The scattering length of the finite-range potential r³(1 − r⁴) in the s wave, bounded by its Born series

In the continuum in three dimensions, H = −∇² + g v(r) (ħ = 1, mass ½), with v(r) = r³(1 − r⁴) for r < 1 and v = 0 beyond. At zero energy and ℓ = 0 the radial function R approaches 1 − a/r. How tightly do N Born terms confine a at g = 150 and g = −7.5, and what changes with ℓ = 1?

Bounds are rounded outwards (lower ones down, upper ones up), as is the limit on the eigenvalues x, but coefficients in formulas go to the nearest. Percentages, except shares of μ, come from the printed numbers.

Expand R = Σ(−g)ⁿfₙ from the free solution f₀ = 1. Later orders are bounded and solve −fₙ₊₁″ − 2fₙ₊₁′/r = v fₙ with fₙ₊₁′(1) = −fₙ₊₁(1). Then a = m₀g − m₁g² + m₂g³ − …, with mₙ = fₙ₊₁(1).

v f₀ = r³ − r⁷
f₁ = 4/45 − r⁵/30 + r⁹/90
m₀ = 1/15 ≈ 0.06666667
v f₁ = 4r³/45 − 4r⁷/45 − r⁸/30 + 2r¹²/45 − r¹⁶/90
f₂ = 101/14175 − 2r⁵/675 + 2r⁹/2025 + r¹⁰/3300 − r¹⁴/4725 + r¹⁸/30780
m₁ = 248/47025 ≈ 0.005273791
m₂ = 132491/316008000, m₃ ≈ 0.00003333992, m₄ ≈ 2.651229×10⁻⁶, m₅ ≈ 2.108289×10⁻⁷, m₆ ≈ 1.676537×10⁻⁸

These are moments of a positive measure μ on the eigenvalues x of the Birman–Schwinger kernel K = √v (−∇²)⁻¹ √v, and a = ∫ g dμ/(1 + gx). Here Tr K = 4/45 ≈ 0.088889, which exceeds each x, so 0 < x < 1/11.2. For g > −11.2, Jensen's inequality for dμ shows that (g/15)/(1 + 248g/3135) is below a for repulsion and above it for attraction. For x dμ it gives a ≤ g/15 − (248g²/47025)/(1 + 0.0794997g). For (1 − 11.2x)dμ, whose mean is (m₁ − 11.2m₂)/(m₀ − 11.2m₁) = 16309/214440, it gives a ≥ 0.0512848g/(1 + 16309g/214440) + 0.0153819g/(1 + 5g/56). With m₀m₂ − m₁² ≈ 1.3811×10⁻⁷, m₀m₃ − m₁m₂ ≈ 1.1547×10⁻⁸ and m₁m₃ − m₂² ≈ 4.4882×10⁻¹¹, the two-point Gauss rule sharpens the first formula to (g/15 + 0.000300047g²)/(1 + 0.0836076g + 0.000324962g²). Decimals are shown rounded, while these formulas, the Born sums and the bounds use unrounded ones. The tables use such rules for N moments, fixing nodes at the ends of the range as needed (Radau, Lobatto), and gaps are relative to a as found by direct integration.

At g = 150 the series diverges, its radius being below m₀/m₁ ≈ 12.64:
N | Born sum | lower | upper | gap
1 | 10.00 | 0.694 | 10.00 | 1160%
2 | −108.7 | 0.777 | 1.756 | 122%
3 | 1306 | 0.780 | 0.820 | 5.0%
4 | −15570 | 0.80330 | 0.818 | 1.8%
5 | 185800 | 0.80334 | 0.803924 | 0.073%
6 | −2216000 | 0.8038291 | 0.803916 | 0.011%
7 | 2.643×10⁷ | 0.8038294 | 0.80383253 | 0.00039%
Direct integration (uncertified) gives 0.80383227, so the upper bound has 96% of the slack at N = 4. The hard sphere's a ≤ 1 beats the upper bound up to N = 2.

At g = −7.5 the sector has no bound state, since 7.5 < 11.2:
N | Born sum | lower | upper | gap
1 | −0.5000 | −1.52 | −0.50 | 83%
2 | −0.7967 | −1.40 | −1.2294 | 14%
3 | −0.9735 | −1.2446 | −1.23473 | 0.80%
4 | −1.079 | −1.23524 | −1.23490483 | 0.027%
Direct integration (uncertified) gives −1.23490541, so the four-term sum misses by 13% and the Gauss rule by 0.000047%.

With ℓ = 1, R approaches r − a/r², R/r = Σ(−g)ⁿfₙ, f₀ = 1 and −fₙ₊₁″ − 4fₙ₊₁′/r = v fₙ with fₙ₊₁′(1) = −3fₙ₊₁(1):
v f₀ = r³ − r⁷
f₁ = 4/135 − r⁵/40 + r⁹/108
m₀ = 1/72 ≈ 0.01388889
v f₁ = 4r³/135 − 4r⁷/135 − r⁸/40 + 37r¹²/1080 − r¹⁶/108
f₂ = 703/1020600 − r⁵/1350 + r⁹/3645 + r¹⁰/5200 − 37r¹⁴/257040 + r¹⁸/40824
m₁ = 37/125307 ≈ 0.0002952748
m₂ = 25709/3969725760, m₃ ≈ 1.426133×10⁻⁷
Now Tr K = 4/135 ≈ 0.029630, so 0 < x < 1/33. For g > −33, 0.0118202g/(1 + 9811g/498600) + 0.00206869g/(1 + g/33) ≤ a ≤ g/72 − (37g²/125307)/(1 + 25709g/1172160). At g = 150 that is 0.504 ≤ a ≤ 0.535, around the integrated 0.52406, a gap of 5.9% instead of 5.0%. The Gauss rule (g/72 + 0.0000491268g²)/(1 + 0.0247969g + 0.0000608859g²) gives a ≥ 0.52363. Numerically, the largest x is 1/45.38 instead of 1/12.58, and its share of μ 96% instead of 99%.